Raising a lower bound for paired electrons, a few operators at a time: 10 electrons in 7 orbitals of Cu(SH)F⁻

Cu(SH)F⁻, bent to 120°. Bond lengths in Å: S–H 1.34. We keep 10 electrons in 7 localized RHF/def2-SVP orbitals, and freeze the other 46. Filled in the mean field: 1 = s(S), 2 = σ(S–H), 3 = d(Cu), 4 = p(S), 5 = p′(S). Empty: 6 = s(Cu), 7 = σ*(S–H).

We keep only the states in which every orbital is empty or holds a pair (seniority zero), so that each orbital is a pseudospin. Let b_p remove the pair from orbital p, and n_p = b_p†b_p. Operators on different orbitals commute, b_p b_p = 0 and b_p b_p† = 1 − n_p. Then H = Σ ε_p n_p + Σ_(p<q) [V_pq n_p n_q + K_pq (b_p†b_q + b_q†b_p)], where ε is the energy of a pair, V the repulsion of two pairs and K the exchange integral. It is defined by these rounded values, in millihartree, and any others are zero.
ε1 = −7162, ε2 = −6655, ε3 = −5228, ε4 = −6395, ε5 = −6254, ε6 = −3947, ε7 = −5359
V12 = 1368, V13 = 1026, V14 = 1575, V15 = 1611, V16 = 939, V17 = 1437, V23 = 822, V24 = 1441, V25 = 1481, V26 = 813, V27 = 1898, V34 = 1065, V35 = 911, V36 = 1443, V37 = 840, V45 = 1534, V46 = 901, V47 = 1446, V56 = 880, V57 = 1483, V67 = 823
K12 = 18, K13 = 2, K14 = 89, K15 = 87, K16 = 18, K17 = 49, K24 = 23, K25 = 25, K26 = 4, K27 = 129, K34 = 4, K35 = 1, K36 = 38, K37 = 1, K45 = 25, K46 = 26, K47 = 19, K56 = 6, K57 = 20, K67 = 4

E₀ is the lowest energy of this H for 5 pairs. Leaving out states can only raise the energy, so a lower bound for this H is not one for the whole active space. ⟨H⟩ is linear in the moments, the expectation values of normal-ordered products. As H is real, we can take the state to be real, so that a product and its adjoint have the same moment. Minimizing ⟨H⟩ over all values of the moments that meet a chosen set of necessary conditions is a semidefinite program, and gives a lower bound (the moment or sum-of-squares hierarchy, or bootstrap).

The conditions that we impose are:
- Products of occupations have the moments of some probability distribution over determinants with 5 pairs. Any other moment has the box bounds ±0.5.
- The square O†O has ⟨O†O⟩ ≥ 0 for every real combination O of the operators in a chosen basis, so that their moment matrix ⟨A†B⟩ is positive semidefinite. The basis can hold products of b, b† and n on up to two orbitals. The matrix has a block for each change in the number of pairs: b (with nb), b† (with nb†), b†b (with 1, n and nn), bb and b†b†. A moment enters the program when it first appears in H or in a condition, so a larger basis can bring new unknowns. So we test a candidate on the known part of its matrix, leaving out the operators whose products with it are new moments.

This H is small enough to diagonalize, so we do that first. To make a trial state, we take the main kets of the exact lowest state, and optimize and round their amplitudes. This trial state, which we don't normalize, gives an upper bound. Its kets list the orbitals that hold a pair.
ψ = 200|1 2 3 4 5⟩ − 18|1 3 4 5 7⟩ − 8|1 2 4 5 6⟩ − 5|1 2 3 5 6⟩ − 5|2 3 4 5 7⟩ − 3|1 2 3 4 7⟩ − 3|1 2 3 5 7⟩ − 2|2 3 4 5 6⟩
Its energy is U ≈ −18875.724, and its correlation energy, counted from its first ket, is 15.7. The orbitals hold 2.00, 1.98, 2.00, 2.00, 2.00, 0.00 and 0.02 electrons. By the gap we mean U minus the lower bound, and by a gain or loss a rise or fall of the lower bound. We also use E₀ to judge our progress and decide when to stop.

We start with an empty basis. The bound is then −19448.

At each step we look for single operators or small groups that would rule out the current minimizer, and shortlist them, mainly by cheap estimates that use ψ. We try each candidate by solving again, and keep the one that raises the bound most per operator. Those that we show or work through are picked afterwards: the winner, and a sample that favours large gains and violations. Choices are made before rounding, and ties or very near ties are broken arbitrarily. Gains, losses and computed bounds follow from the rounded gaps, so a very small gain or loss shows as zero. Moments, matrix entries, weights and other diagnostics are each rounded from unrounded values, so they can disagree in the last digits, or show as zero when small. Numbers are computed in floating point unless they are called proved. Proved bounds are rounded outwards, and the windows between them come from the printed numbers, as do percentages. By the minimizer we mean the optimal moments, taken near their analytic centre if they aren't unique.

The dual solution is a certificate: it writes ⟨H⟩ as the bound plus nonnegative terms, such as weighted squares. A term's slack is its value in ψ, so the slacks add up to the gap and show where the bound, or ψ, falls short. In a tight certificate, an operator's square can therefore have a large weight only if the operator nearly annihilates ψ. A certificate's split into squares isn't unique, so squares that we quote in different places can come from different splits.

Step 1. The gap is 572. We try 14 candidates, and show 9.
(a) The minimizer has ⟨b1†b2⟩ = −0.5 (0.00 in ψ; coefficient 36 in ⟨H⟩, counting every term with this moment), ⟨b2†b5⟩ = −0.5 (0.00 in ψ; coefficient 50 in ⟨H⟩), ⟨b1†b5⟩ = −0.5 (0.00 in ψ; coefficient 174 in ⟨H⟩), ⟨n1⟩ = 1, ⟨n2⟩ = 1 and ⟨n5⟩ = 1. For O = b1† + b2† + b5†,
⟨O†O⟩ = [1 − ⟨n1⟩] + [1 − ⟨n2⟩] + [1 − ⟨n5⟩] + 2⟨b1†b2⟩ + 2⟨b1†b5⟩ + 2⟨b2†b5⟩ = 0.00 + 0.00 + 0.00 − 1.00 − 1.00 − 1.00 = −3.00, against 0.02 in ψ.
Adding b1†, b2† and b5† would constrain ⟨b1†b5⟩, ⟨b2†b5⟩ and ⟨b1†b2⟩, whose box-bound terms have slack 87 + 25 + 18 = 130. They gain 130.
(b) The minimizer has ⟨b4†b5⟩ = −0.5 (0.00 in ψ; coefficient 50 in ⟨H⟩), ⟨n4⟩ = 1 and ⟨n4n5⟩ = 1. For O = n4b5† + n5b4†,
⟨O†O⟩ = [⟨n4⟩ − ⟨n4n5⟩] + [⟨n5⟩ − ⟨n4n5⟩] + 2⟨b4†b5⟩ = 0.00 + 0.00 − 1.00 = −1.00, against less than 0.01 in ψ.
Adding n4b5† and n5b4† would constrain ⟨b4†b5⟩, whose box-bound term has slack 25. They gain 25.
Gains from other candidates: n2 and b2†b7 → 117; b2 and b7 → 112; b1†, b2† and b4† → 130; b1†, b2† and b7† → 182; b4† and n4b1† → 89; n1b4† and n4b1† → 89; n1b5† and n5b1† → 87.
We keep b1†, b2† and b7†. To see why b2† and b7† go together, note that b2†|1 3 4 5 7⟩ = b7†|1 2 3 4 5⟩. These kets have amplitudes −18 and 200 in ψ, so they cancel in b2† + 0.09 b7†. Its square averages to 0.000019 in ψ, against 0.0080 for b2† alone. The new certificate has b7† in the square of b2† + 0.38 b1† + 0.1 b7†, with weight 1256, and its cross terms with b7† supply all of the coefficient 258 of ⟨b2†b7⟩ in ⟨H⟩.

Step 2. The gap is 390. We try 23 candidates, and show 8.
Terms with most slack, taking at most one from each block: 178(0.5 + ⟨b1†b4⟩) has 89; 174(0.5 + ⟨b1†b5⟩) has 87; 76(0.5 + ⟨b3†b6⟩) has 35.
(a) The minimizer has ⟨b1†b4⟩ = −0.5 (0.00 in ψ; coefficient 178 in ⟨H⟩), ⟨b1†b5⟩ = −0.5 (0.00 in ψ; coefficient 174 in ⟨H⟩), ⟨b4†b5⟩ = −0.5 (0.00 in ψ; coefficient 50 in ⟨H⟩), ⟨n1⟩ = 1.00, ⟨n4⟩ = 1 and ⟨n5⟩ = 1. For O = b1† + b4† + b5†,
⟨O†O⟩ = [1 − ⟨n1⟩] + [1 − ⟨n4⟩] + [1 − ⟨n5⟩] + 2⟨b1†b4⟩ + 2⟨b1†b5⟩ + 2⟨b4†b5⟩ = 0.00 + 0.00 + 0.00 − 1.00 − 1.00 − 1.00 = −3.00, against less than 0.01 in ψ.
Adding b4† and b5† would constrain ⟨b1†b4⟩, ⟨b1†b5⟩, ⟨b2†b5⟩, ⟨b4†b5⟩ and 3 more, whose box-bound terms have slack 89 + 87 + 25 + 25 + 61 = 287. They gain 288, and separately they gain 131 and 132.
(b) The minimizer has ⟨n1n4⟩ = 1.00. For O = b4†b1 + 0.4 n4,
⟨O†O⟩ = [⟨n1⟩ − ⟨n1n4⟩] + 0.16⟨n4⟩ + 0.8⟨b1†b4⟩ = 0.00 + 0.16 − 0.40 = −0.24, against 0.16 in ψ.
Adding b4†b1 and n4 would constrain ⟨b1†b4⟩, whose box-bound term has slack 89. They gain 81.
(c) For O = b1† + b5†,
⟨O†O⟩ = [1 − ⟨n1⟩] + [1 − ⟨n5⟩] + 2⟨b1†b5⟩ = 0.00 + 0.00 − 1.00 = −1.00, against less than 0.01 in ψ.
Adding b5† would constrain ⟨b1†b5⟩, ⟨b2†b5⟩ and ⟨b5†b7⟩, whose box-bound terms have slack 87 + 25 + 19 = 131. It gains 132.
Gains from other candidates: b4† → 131; b4†, b5† and b6† → 342; b5† and b6† → 161; n1b3† → 2; n7b6† → 4.
We keep b4† and b5†. The new certificate has b4† in the square of b4† + 0.1 b1† + 0.03 b5† + 0.03 b2† + …, with weight 908, and its cross terms with b4† supply all of the coefficient 178 of ⟨b1†b4⟩ in ⟨H⟩.

Step 3. The gap is 102.0. We try 21 candidates, and show 10.
Terms with most slack: 76(0.5 + ⟨b3†b6⟩) has 35; 52(0.5 + ⟨b4†b6⟩) has 25; 36(0.5 + ⟨b1†b6⟩) has 18.
(a) The minimizer has ⟨b5†b6⟩ = −0.5 (0.00 in ψ; coefficient 12 in ⟨H⟩), ⟨b4†b6⟩ = −0.5 (−0.02 in ψ; coefficient 52 in ⟨H⟩), ⟨n4⟩ = 1.00, ⟨n5⟩ = 1.00, ⟨n6⟩ = 0.00 and ⟨b4†b5⟩ = 0.00. For O = b4† + b5† + 0.7 b6†,
⟨O†O⟩ = [1 − ⟨n4⟩] + [1 − ⟨n5⟩] + 0.49[1 − ⟨n6⟩] + 2⟨b4†b5⟩ + 1.4⟨b4†b6⟩ + 1.4⟨b5†b6⟩ = 0.00 + 0.00 + 0.49 + 0.00 − 0.70 − 0.70 = −0.91, against 0.46 in ψ.
Adding b6† would constrain ⟨b4†b6⟩, ⟨b1†b6⟩, ⟨b5†b6⟩, ⟨b6†b7⟩ and ⟨b2†b6⟩, whose box-bound terms have slack 25 + 18 + 6 + 4 + 4 = 57. It gains 54.4.
(b) The minimizer has ⟨b6†b7⟩ = −0.5 (0.00 in ψ; coefficient 8 in ⟨H⟩), ⟨n7⟩ = 0.01 and ⟨n6n7⟩ = 0.00. For O = n7b6† + 0.4 b7†,
⟨O†O⟩ = [⟨n7⟩ − ⟨n6n7⟩] + 0.16[1 − ⟨n7⟩] + 0.8⟨b6†b7⟩ = 0.01 + 0.16 − 0.40 = −0.23, against 0.17 in ψ.
Adding n7b6† would bring in 4 new moments, and constrain ⟨b6†b7⟩, whose box-bound term has slack 4. It gains 3.3.
Gains from other candidates: n3 and b3†b6 → 36.5; b3, b4 and b6 → 60.2; b3† → 8.0; n1b3† → 2.0; n4b3† → 4.0; n3b6† and n6b3† → 36.5; n7b3† → 1.0; n6b7† and n7b6† → 4.0.
We keep b6†. Note that b4†|1 2 3 5 6⟩ = b6†|1 2 3 4 5⟩. These kets have amplitudes −5 and 200 in ψ, so they cancel in b4† + 0.025 b6†. Its square averages to 0.00023 in ψ, against 0.00084 for b4† alone. The new certificate has b6† in the square of b4† + 0.69 b1† + 0.23 b5† + 0.04 b6† + …, with weight 733, and its cross terms with b6† supply all of the coefficient 52 of ⟨b4†b6⟩ in ⟨H⟩.

Step 4. The gap is 47.6. We try 19 candidates.
The off-diagonal moments that lower the minimizer's energy most, relative to ψ, are ⟨b3†b6⟩ = −0.5 (−0.04 in ψ; coefficient 76 in ⟨H⟩), ⟨b3†b4⟩ = −0.5 (0.00 in ψ; coefficient 8 in ⟨H⟩) and ⟨b6†b7⟩ = −0.5 (0.00 in ψ; coefficient 8 in ⟨H⟩).
As a check, we then solve for each operator not yet in block b†, with these gains: b3† → 44.6; n1b2† → 0.0; n2b1† → 0.1; n1b3† → 2.0; n3b1† → 0.0; n1b4† → 0.0; n4b1† → 0.0; n1b5† → 0.0; n5b1† → 0.0; n1b6† → 0.0; n6b1† → 0.0; n1b7† → 0.0; n7b1† → 0.0; n2b3† → 0.0; n3b2† → 0.0; n2b4† → 0.0; n4b2† → 0.0; n2b5† → 0.0; n5b2† → 0.0; n2b6† → 0.0; n6b2† → 0.1; n2b7† → 0.0; n7b2† → 0.0; n3b4† → 0.0; n4b3† → 4.0; n3b5† → 0.0; n5b3† → 1.0; n3b6† → 0.0; n6b3† → 36.6; n3b7† → 0.0; n7b3† → 1.0; n4b5† → 0.0; n5b4† → 0.0; n4b6† → 0.0; n6b4† → 0.0; n4b7† → 0.0; n7b4† → 0.0; n5b6† → 0.0; n6b5† → 0.0; n5b7† → 0.0; n7b5† → 0.0; n6b7† → 2.5; n7b6† → 2.2.
The best of these is also the best of our candidates. We keep b3†. Note that b3†|1 2 4 5 6⟩ = b6†|1 2 3 4 5⟩. These kets have amplitudes −8 and 200 in ψ, so they cancel in b3† + 0.04 b6†. Its square averages to 0.000015 in ψ, against 0.0016 for b3† alone. The new certificate has b3† in the square of b3† + 0.04 b6† + …, with weight 984, and its cross terms with b3† supply all of the coefficient 76 of ⟨b3†b6⟩ in ⟨H⟩.

Step 5. The gap is 2.981. We try 12 candidates, and show 7.
(a) The minimizer has ⟨b6†b7⟩ = −0.5 (0.00 in ψ; coefficient 8 in ⟨H⟩), ⟨n6⟩ = 0.00 and ⟨n6n7⟩ = 0.00. For O = n6b7† + 0.4 b6†,
⟨O†O⟩ = [⟨n6⟩ − ⟨n6n7⟩] + 0.16[1 − ⟨n6⟩] + 0.8⟨b6†b7⟩ = 0.00 + 0.16 − 0.40 = −0.24, against 0.16 in ψ.
Adding n6b7† would bring in 5 new moments, and constrain ⟨b6†b7⟩, whose box-bound term has slack 2.61. It gains 2.338.
(b) The minimizer has ⟨n7⟩ = 0.01. For O = n6b7† + n7b6†,
⟨O†O⟩ = [⟨n6⟩ − ⟨n6n7⟩] + [⟨n7⟩ − ⟨n6n7⟩] + 2⟨b6†b7⟩ = 0.00 + 0.01 − 1.00 = −0.99, against 0.01 in ψ.
Adding n6b7† and n7b6† would bring in 10 new moments, and constrain ⟨b6†b7⟩, whose box-bound term has slack 2.61. They gain 2.588, and separately they gain 2.338 and 2.163.
Gains from other candidates: the constant, n6 and b6†b7 → 2.579; n6 and b6†b7 → 2.579; b7†b6 and n7 → 2.586; b6 and b7 → 2.574; n7b6† → 2.163.
We keep n6b7†. The new certificate has n6b7† in the square of n6b7† + 0.05 b6†, with weight 47, and its cross terms with n6b7† supply 5.2 of the coefficient 8 of ⟨b6†b7⟩ in ⟨H⟩.

If a square averages to −v at the minimizer, forcing it up to zero should raise the bound by about kv²/2, where k is its stiffness. A new operator often gains more than that, since it allows other squares too. One extra solve gives the stiffness of every square: 1/k = gᵀ(∇²Φ)⁻¹g, where g is the gradient of that average with respect to the independent moments, and Φ = −μ Σ log det is the interior-point solver's barrier, summed over the blocks and scalar inequalities, at the central path's point with μ = gap/200. These estimates can be a poor guide, so we leave them out at steps where box bounds account for much of the gap, and out of a step's table, or its set of worked examples, if that has an estimate far above the gap.

Step 6. The gap is 0.643. We try 18 candidates, and show 5.
(a) The minimizer has ⟨b6†b7⟩ = −0.054 (0.00 in ψ; coefficient 8 in ⟨H⟩), ⟨n6⟩ = 0.00, ⟨n7⟩ = 0.01 and ⟨n6n7⟩ = 0.00. For O = n6 + b6†b7,
⟨O†O⟩ = ⟨n6⟩ + [⟨n7⟩ − ⟨n6n7⟩] + 2⟨b6†b7⟩ = 0.000 + 0.010 − 0.108 = −0.098, against 0.013 in ψ.
Adding n6 and b6†b7 would give the enlarged matrix the lowest eigenvalue −0.049, whose eigenvector's square has stiffness 670, which suggests a gain of 0.80, except that a gain can't exceed the gap. They gain 0.241.
(b) For O = b7†b6 + n7,
⟨O†O⟩ = [⟨n6⟩ − ⟨n6n7⟩] + ⟨n7⟩ + 2⟨b6†b7⟩ = 0.000 + 0.010 − 0.108 = −0.098, against 0.013 in ψ.
Adding b7†b6 and n7 would give eigenvalue −0.049 and stiffness 680, so we expect 0.82, except that a gain can't exceed the gap. They gain 0.248.
(c) The minimizer has ⟨b6†b7⟩ = −0.05 (0.00 in ψ; coefficient 8 in ⟨H⟩). For A = n6b7† and B = n7b6†,
⟨A†A⟩ = ⟨n6⟩ − ⟨n6n7⟩ = 0.00
⟨A†B⟩ = ⟨b6†b7⟩ = −0.054, ⟨B†B⟩ = ⟨n7⟩ − ⟨n6n7⟩ = 0.01
So O = A + B has ⟨O†O⟩ = −0.10, against 0.013 in ψ.
Adding n7b6† would bring in 5 new moments, and give eigenvalue −0.052 and stiffness 600, so we expect 0.81, except that a gain can't exceed the gap. It gains 0.250.
Gains from other candidates: the constant, b2†b7 and b7†b6 → 0.247; b6 and b7 → 0.236.
We keep n7b6†. The new certificate has n7b6† in the square of n6b7† + 0.47 n7b6†, with weight 5.5, and its cross terms with n7b6† supply 5.2 of the coefficient 8 of ⟨b6†b7⟩ in ⟨H⟩.

Step 7. The gap is 0.393. We try 18 candidates, and show 9.
(a) The minimizer has ⟨n6⟩ = 0.0036 (0.0023 in ψ). For A = b1†b6† and B = b6†b7†,
⟨A†A⟩ = 1 − ⟨n1⟩ − ⟨n6⟩ + ⟨n1n6⟩ = 0
⟨A†B⟩ = ⟨b1†b7⟩ − ⟨n6b1†b7⟩ = −0.027, ⟨B†B⟩ = 1 − ⟨n6⟩ − ⟨n7⟩ + ⟨n6n7⟩ = 0.99
So O = A + 0.03B has ⟨O†O⟩ = −0.00073, against 0.000025 in ψ.
Adding b1†b6† and b6†b7† would give eigenvalue −0.00075 and stiffness 1000000, so we expect 0.28. They gain 0.182.
(b) The minimizer has ⟨b6†b7⟩ = −0.0028 (0.0006 in ψ; coefficient 8 in ⟨H⟩) and ⟨n6n7⟩ = 0.0023 (0.0000 in ψ). For A = b6†b7, B = n6 and C = b6†b2,
⟨A†A⟩ = ⟨n7⟩ − ⟨n6n7⟩ = 0.0059
⟨A†B⟩ = ⟨b6†b7⟩ = −0.0028, ⟨B†B⟩ = ⟨n6⟩ = 0.004
⟨A†C⟩ = ⟨b2†b7⟩ − ⟨n6b2†b7⟩ = −0.090, ⟨B†C⟩ = ⟨b2†b6⟩ = −0.002, ⟨C†C⟩ = ⟨n2⟩ − ⟨n2n6⟩ = 0.99
So O = A + 0.4B + 0.1C has ⟨O†O⟩ = −0.0040, against 0.0020 in ψ.
Adding b6†b2, n6 and b6†b7 would give eigenvalue −0.0035 and stiffness 28000, so we expect 0.17. They gain 0.073.
(c) The minimizer has ⟨n6⟩ = 0.0036 (0.0023 in ψ). For A = b1†, B = n6b1† and C = b7†,
⟨A†A⟩ = 1 − ⟨n1⟩ = 0.00083
⟨A†B⟩ = ⟨n6⟩ − ⟨n1n6⟩ = 0.00083, ⟨B†B⟩ = ⟨n6⟩ − ⟨n1n6⟩ = 0.0008
⟨A†C⟩ = ⟨b1†b7⟩ = −0.027, ⟨B†C⟩ = ⟨n6b1†b7⟩ = 0, ⟨C†C⟩ = 1 − ⟨n7⟩ = 0.99
So O = A − 0.6B + 0.03C has ⟨O†O⟩ = −0.00061, against 0.000043 in ψ.
Adding n6b1† would bring in 4 new moments, and give eigenvalue −0.00046 and stiffness 2700000, so we expect 0.29. It gains 0.182.
Gains from other candidates: b1, b2 and b7 → 0.101; n7b1† → 0.005; n6b2† → 0.044; n7b3† → 0.003; n6b4† → 0.037; n7b5† → 0.005.
We keep n6b1†.

Step 8. The gap is 0.211. We try 19 candidates, and show 10.
Terms with most slack: the square of b2† + 0.55 b5† + 0.48 b4† + 0.38 n6b1† + … with weight 562 has 0.08; 187⟨n1n2n3n5n7⟩ has 0.042; 129⟨n1n2n3n4n7⟩ has 0.029.
(a) The minimizer has ⟨n6⟩ = 0.0029 (0.0023 in ψ). For A = b4†, B = n6b4† and C = b7†,
⟨A†A⟩ = 1 − ⟨n4⟩ = 0.00100
⟨A†B⟩ = ⟨n6⟩ − ⟨n4n6⟩ = 0.00100, ⟨B†B⟩ = ⟨n6⟩ − ⟨n4n6⟩ = 0.00100
⟨A†C⟩ = ⟨b4†b7⟩ = −0.0157, ⟨B†C⟩ = ⟨n6b4†b7⟩ = 0.0001, ⟨C†C⟩ = 1 − ⟨n7⟩ = 0.99
So O = A − 0.9B + 0.02C has ⟨O†O⟩ = −0.00023, against 0.000032 in ψ.
Adding n6b4† would bring in the new moments ⟨n6b2†b4⟩, ⟨n6b3†b4⟩ and ⟨n6b4†b5⟩, and give eigenvalue −0.00015 and stiffness 4500000, so we expect 0.051. It gains 0.039.
(b) The minimizer has ⟨n7⟩ = 0.00877 (0.00907 in ψ) and ⟨b5†b7⟩ = −0.0176 (−0.0148 in ψ; coefficient 40 in ⟨H⟩). For A = n7b5† and B = b7†,
⟨A†A⟩ = ⟨n7⟩ − ⟨n5n7⟩ = 0
⟨A†B⟩ = ⟨b5†b7⟩ = −0.018, ⟨B†B⟩ = 1 − ⟨n7⟩ = 0.99
So O = A + 0.02B has ⟨O†O⟩ = −0.00032, against 0.000026 in ψ.
Adding n7b5† would bring in 5 new moments, and give eigenvalue −0.00050 and stiffness 110000, so we expect 0.014. It gains 0.005.
(c) The minimizer has ⟨n2n6⟩ = 0.0013 (0.0023 in ψ) and ⟨n6⟩ = 0.0029 (0.0023 in ψ). For A = b2†, B = n6b2† and C = b7†,
⟨A†A⟩ = 1 − ⟨n2⟩ = 0.0082
⟨A†B⟩ = ⟨n6⟩ − ⟨n2n6⟩ = 0.0016, ⟨B†B⟩ = ⟨n6⟩ − ⟨n2n6⟩ = 0.0016
⟨A†C⟩ = ⟨b2†b7⟩ = −0.0903, ⟨B†C⟩ = ⟨n6b2†b7⟩ = 0.000, ⟨C†C⟩ = 1 − ⟨n7⟩ = 0.99
So O = A − 0.6B + 0.1C has ⟨O†O⟩ = −0.0013, against 0.00012 in ψ.
Adding n6b2† would bring in the new moments ⟨n6b2†b3⟩, ⟨n6b2†b4⟩ and ⟨n6b2†b5⟩, and give eigenvalue −0.00095 and stiffness 14000, so we expect 0.006. It gains 0.005.
Gains from other candidates: n5 and b5†b7 → 0.005; b6†b2, n6 and b6†b7 → 0.022; b5, b7 and n5b7 → 0.005; n7b3† → 0.002; n6b5† → 0.035; b1†b6† and b5†b6† → 0.035; b2†b6† and b6†b7† → 0.005.
We keep n6b4†.

With 11 operators added, the bound is −18875.896 and the gap is 0.172. We stop here, because little is left to gain in this way.

Gains from completing one block: b†b → 0.072; b → 0.071; b† → 0.063; bb → 0.000; b†b† → 0.042.
Putting every allowed operator into the basis would leave a gap of 0.100.

For a proof in whole numbers, we take the conditions that we chose, and leave out operators or split blocks wherever that loses little. We then search for whole numbers near their sum-of-squares certificate for 20⟨H⟩, by lattice reduction and simulated annealing. Each Gram matrix Z below is given by its lower triangle. It is positive semidefinite, since in Gaussian elimination every pivot is positive, and so Σ Z_AB ⟨A†B⟩ ≥ 0.

n6b1†: 69580
n6b4†: 3248 39574
b1†: −37914 −1410 37918
b2†: 0 0 360 28007
b4†: −1838 −21571 1780 460 21625
b3†: 0 0 40 0 80 19664
b5†: 0 0 1740 500 500 20 16967
b7†: −930 −337 980 2580 380 20 400 271
n6b7†: 1796 687 −866 0 −350 0 0 −24 177
b6†: 360 557 0 80 −37 760 120 9 19 48
n7b6†: 0 −11 0 0 11 0 0 0 52 0 40
Pivots: 69580, 39422, 17255, 27999, 9805, 19663, 16768, 0.14, 100, 0.11, 10

Subtract the averages of all these from 20⟨H⟩. For example, these coefficients of 20⟨H⟩ split as follows:
⟨b1†b6⟩: 720 = 720 (b†)
⟨b1†b7⟩: 1960 = 1960 (b†)
⟨b2†b7⟩: 5160 = 5160 (b†)
⟨b3†b6⟩: 1520 = 1520 (b†)
⟨b4†b6⟩: 1040 = 1040 (b†)
⟨b4†b7⟩: 760 = 760 (b†)
⟨b5†b7⟩: 800 = 800 (b†)
The part of the remainder that has only occupations is −124500 − 105322⟨n1⟩ − 105093⟨n2⟩ − 84896⟨n3⟩ − 106275⟨n4⟩ − 108113⟨n5⟩ − 69205⟨n6⟩ − 106949⟨n7⟩ + 27360⟨n1n2⟩ + 20520⟨n1n3⟩ + 31500⟨n1n4⟩ + 32220⟨n1n5⟩ + 12532⟨n1n6⟩ + 28740⟨n1n7⟩ + 16440⟨n2n3⟩ + 28820⟨n2n4⟩ + 29620⟨n2n5⟩ + 16260⟨n2n6⟩ + 37960⟨n2n7⟩ + 21300⟨n3n4⟩ + 18220⟨n3n5⟩ + 28860⟨n3n6⟩ + 16800⟨n3n7⟩ + 30680⟨n4n5⟩ + 14452⟨n4n6⟩ + 28920⟨n4n7⟩ + 17600⟨n5n6⟩ + 29660⟨n5n7⟩ + 16629⟨n6n7⟩.
Its lowest values on determinants are −377519 on n1n2n3n4n5, −377497 on n1n2n3n5n6, −377495 on n1n3n4n5n7, −377464 on n1n2n4n5n6, −377431 on n1n4n5n6n7 and −377406 on n2n3n4n5n7.
Every other moment cancels.
So E₀ ≥ −377519/20. The computed bound was −18875.896, so this shorter proof gives up 0.054.

With the trial state, we have proved −18875.950 ≤ E₀ ≤ −18875.724, a window of 0.226, or 1.4% of ψ's correlation energy. Our earlier diagonalization gave E₀ ≈ −18875.824, so the lower bound is off by 0.126 and the upper by 0.100.